Planar squeezing of a spin 20: bounds from sums of squares

How closely can a spin have both S_x = 18 and S_y = 0? The mean of (S_x − 18)² + 2 S_y² is that of H + 324. On the 41 states of S = 20, with [S_x, S_y] = iS_z,
H = S_x² + 2 S_y² − 36 S_x.
Bound the lowest eigenvalue E.

Bounds are rounded outwards (lower ones down, upper ones up). Gaps and percentages come from the printed numbers, unless stated otherwise.

A coherent state along the unit vector n has ⟨S_x²⟩ = 390 n_x² + 10, so ⟨H⟩ = 390 n_x² + 780 n_y² − 720 n_x + 30. At n = (√0.8556, 0, 0.38), E ≤ −302.3. At the unrounded minimum the curvatures of ⟨H⟩/S are 5.769 and 78.00, so harmonic fluctuations would lower its −302.31 by (√78.00 − √5.769)²/4, to −312.65 (uncertified). With m the projection on the unrounded best n, the states m = 19 and 18 lie 41.9 and 83.3 above m = 20, and |⟨20|H|18⟩| ≈ 25.9. Mixing m ≥ 18 gives E ≤ −309.69, m ≥ 16 gives E ≤ −311.89, m ≥ 12 gives E ≤ −313.95 and m ≥ 4 gives E ≤ −316.17.

Berezin–Lieb. H is an integral over coherent-state projectors, which resolve the identity, of a function found by S_x → 21 n_x and S_x² → 21·21.5 n_x² − 10.5. So E is at least that function's minimum on the sphere. The function is 451.5 n_x² + 903 n_y² − 756 n_x − 31.5. Completing squares, E ≥ −31.5 − 378²/451.5 ≥ −348.0.

Real squares. No multiple of the Casimir S_x² + S_y² + S_z² = 420 is needed. Completing each square, E ≥ 0 − 18² ≥ −324.0. Equality would need the sharp values S_x = 18 and S_y = 0, against ΔS_y ΔS_z ≥ |⟨S_x⟩|/2 = 9.

Complex squares are positive too, and bring in the commutators:
A = 1.02 S_x − 17.9, A†A = 1.0404 S_x² − 36.516 S_x + 320.41,
B = 0.02 S_z − 0.2 iS_y, B†B = 0.04 S_y² + 0.0004 S_z² − 0.004 S_x.
With 0.02 times the Casimir,
H + 8.4 = 1.02 S_x² + 2.02 S_y² + 0.02 S_z² − 36 S_x = A†A/1.02 + B†B/0.02 + r S_y² − 17.9²/1.02,
where r = 2.02 − 0.2²/0.02 ≈ 0.020 > 0. So E ≥ −8.4 − 17.9²/1.02 ≥ −322.53.

Diagonalization gives E ≤ −316.4436, which is about 14.1 below the best coherent state's −302.31. Gaps are shares of that 14.1. The ground state's unrounded moments give ⟨A†A/1.02⟩ ≈ 5.1, ⟨B†B/0.02⟩ ≈ 0.95 and ⟨r S_y²⟩ ≈ 0.036. The harmonic estimate is too high by 27%. The best sums of squares of polynomials of degree d in the spin give these bounds, beside the (uncertified) moments of their dual solutions. Each row has its own certificate, which isn't printed, so d = 1 can beat the rounded squares above.
d | operators | E ≥ | gap | ⟨S_x²⟩ | ⟨S_y²⟩ | ⟨S_z²⟩ | ⟨S_x⟩ | time
1 | 4 | −322.4327 | 42% | 312.36 | 0.73 | 106.91 | 17.67 | 20 ms
2 | 9 | −316.4953 | 0.37% | 359.53 | 1.78 | 58.69 | 18.88 | 60 ms
3 | 16 | −316.4439 | 0.0021% | 360.55 | 1.79 | 57.66 | 18.90 | 0.2 s
exact | – | −316.4437 | – | 360.56 | 1.79 | 57.65 | 18.91 | –

For other spins, with the linear terms multiplied by S/20, the energy, that scale and each method's gap are below. The row S = 20 uses the figures above, and the others unrounded ones.
S | E ≤ | scale | Berezin–Lieb | real squares | d = 1 | d = 2
5 | −17.8 | 2.82 | 351% | 86% | 58% | 0.057%
10 | −76.8 | 6.62 | 258% | 62% | 44% | 0.14%
20 | −316.4 | 14.1 | 224% | 54% | 42% | 0.37%
40 | −1279.6 | 27.2 | 229% | 60% | 53% | 1.5%
80 | −5142.9 | 46.4 | 282% | 88% | 84% | 10%